Which solvable potential comes closest to a harmonic trap with a Gaussian plug?

In the continuum in three dimensions, H = −½∇² + V(r) (ħ = 1, unit mass), with V(r) = r²/2 + 5e^(−0.5r²). With n radial nodes, bound the levels (n = 0, ℓ = 0), (n = 0, ℓ = 1), (n = 1, ℓ = 1) and (n = 2, ℓ = 0) by pointwise comparison with solvable potentials. Errors, in brackets, are relative to the kinetic energy.

Bounds are rounded outwards (lower ones down, upper ones up). Errors and the gap come from the printed numbers.

Let U be V plus the centrifugal term. If U − W ≥ c everywhere, min–max puts each level above c plus W's level, and U − W ≤ c puts it below. Each c is proved in interval arithmetic, for rounded parameters. Only some of the forms tried are listed. On each side the last is the best, leaving aside any that barely improves on a simpler one. Errors are measured from the middle of the node count's interval.

For n = 0, ℓ = 0, U = r²/2 + 5e^(−0.5r²), and a validated node count gives 3.4611 < E < 3.4612, with a kinetic energy near 0.430.
- The Morse form, W = ½[α²b²(e^(−2α(r − s)) − 2e^(−α(r − s)))], has the level ½[−α²(b − n − ½)²] if b > n + ½, on the whole line, which only lowers it. With α = 0.022, s = 1.69 and b = 2633: W = 1677.710738[e^(−0.044(r − 1.69)) − 2e^(−0.022(r − 1.69))] and U − W ≥ 1680.3024, tightest at r ≈ 0 and 1.9. Adding ½[−(0.022·2632.5)²] ≈ −1677.0736 gives E ≥ 3.228 (54%).
- The pseudoharmonic form, W = ½[s(s − 1)/r² + b²r²], has the level ½[b(4n + 2s + 1)]. With s = 3.73 and b = 1.02: W = 5.09145/r² + 0.5202r² and U − W ≤ −0.6394, tightest at r ≈ 1.7 and 3.9. Adding ½[1.02·8.46] ≈ 4.3146 gives E ≤ 3.676 (50%).
- The trigonometric Rosen–Morse form, W = ½[s(s − 1)α²/sin²(αr) − bα cot(αr)], has the level ½[−b²/(2n + 2s)² + α²(n + s)²] inside a wall at π/α. With α = 0.76, s = 3.17 and b = 2.55: W = 1.98662632/sin²(0.76r) − 0.969 cot(0.76r) and U − W ≤ 0.7956, tightest at r ≈ 1.4 and 2.5. Adding ½[2.4092² − (2.55/6.34)²] ≈ 2.8212 gives E ≤ 3.617 (36%).
The gap is 90%. This is how far the two best curves lie from U:
r | 0.7 | 1.2 | 1.8 | 2.4 | 2.9
probability inside r | 2% | 13% | 50% | 86% | 98%
Morse, below | 0.753 | 0.365 | 0.008 | 0.166 | 0.530
trigonometric Rosen–Morse, above | 2.712 | 0.069 | 0.057 | 0.005 | 0.284

For n = 0, ℓ = 1, U = r²/2 + 5e^(−0.5r²) + 1/r², and a validated node count gives 3.8468 < E < 3.8469, with a kinetic energy near 0.813.
- Oscillator, with s = 2 and b = 0.601: W = 1/r² + 0.1806005r² and U − W ≥ 1.9531, tightest at r ≈ 2.0. Adding ½[0.601·5] ≈ 1.5025 gives E ≥ 3.455 (48%).
- Morse, with α = 0.21, s = 1.88 and b = 42.3: W = 39.4538445[e^(−0.42(r − 1.88)) − 2e^(−0.21(r − 1.88))] and U − W ≥ 42.356, tightest at r ≈ 2.0. Adding ½[−(0.21·41.8)²] ≈ −38.5266 gives E ≥ 3.829 (2.2%).
- Pseudoharmonic, with s = 4.11 and b = 1.03: W = 6.39105/r² + 0.53045r² and U − W ≤ −0.7722, tightest at r ≈ 1.8. Adding ½[1.03·9.22] ≈ 4.7483 gives E ≤ 3.977 (16%).
- Trigonometric Rosen–Morse, with α = 0.7, s = 3.85 and b = 4.2: W = 2.6882625/sin²(0.7r) − 1.47 cot(0.7r) and U − W ≤ 0.4634, tightest at r ≈ 1.5 and 2.6. Adding ½[2.695² − (4.2/7.7)²] ≈ 3.4828 gives E ≤ 3.947 (12%).

For n = 1, ℓ = 1, U = r²/2 + 5e^(−0.5r²) + 1/r², and a validated node count gives 5.7133 < E < 5.7134, with a kinetic energy near 1.86.
- Oscillator, with s = 2 and b = 0.819: W = 1/r² + 0.3353805r² and U − W ≥ 1.224, tightest at r ≈ 2.3. Adding ½[0.819·9] ≈ 3.6855 gives E ≥ 4.90 (44%).
- Morse, with α = 0.22, s = 1.87 and b = 38.9: W = 36.619682[e^(−0.44(r − 1.87)) − 2e^(−0.22(r − 1.87))] and U − W ≥ 39.51, tightest at r ≈ 3.3. Adding ½[−(0.22·37.4)²] ≈ −33.8500 gives E ≥ 5.660 (2.9%).
- Pseudoharmonic, with s = 3.96 and b = 1.02: W = 5.8608/r² + 0.5202r² and U − W ≤ −0.558, tightest at r ≈ 1.6. Adding ½[1.02·12.92] ≈ 6.589 gives E ≤ 6.04 (18%).
- Trigonometric Rosen–Morse, with α = 0.65, s = 3.65 and b = 5.64: W = 2.043315625/sin²(0.65r) − 1.833 cot(0.65r) and U − W ≤ 1.574, tightest at r ≈ 1.2 and 3.1. Adding ½[3.0225² − (5.64/9.3)²] ≈ 4.384 gives E ≤ 5.96 (13%).

For n = 2, ℓ = 0, U = r²/2 + 5e^(−0.5r²), and a validated node count gives 6.839 < E < 6.840, with a kinetic energy near 2.37.
- Oscillator, with s = 1 and b = 0.886: W = 0.392498r² and U − W ≥ 0.891, tightest at r ≈ 2.5. Adding ½[0.886·11] ≈ 4.873 gives E ≥ 5.76 (46%).
- Morse, with α = 0.074, s = 1.5 and b = 264: W = 190.827648[e^(−0.148(r − 1.5)) − 2e^(−0.074(r − 1.5))] and U − W ≥ 193.195, tightest at r ≈ 0 and 2.4. Adding ½[−(0.074·261.5)²] ≈ −187.231 gives E ≥ 5.96 (37%).
- Pseudoharmonic, with s = 3.51 and b = 1.01: W = 4.40505/r² + 0.51005r² and U − W ≤ −0.353, tightest at r ≈ 1.5 and 4.6. Adding ½[1.01·16.02] ≈ 8.090 gives E ≤ 7.74 (38%).
- Trigonometric Rosen–Morse, with α = 0.66, s = 2.62 and b = 4.63: W = 0.92443032/sin²(0.66r) − 1.5279 cot(0.66r) and U − W ≤ 3.066, tightest at r ≈ 0.94 and 3.4. Adding ½[3.0492² − (4.63/9.24)²] ≈ 4.523 gives E ≤ 7.59 (32%).

By these comparisons, the step from (n = 1, ℓ = 1) up to (n = 2, ℓ = 0) is between 0.0 and 2.0, which leaves their order open.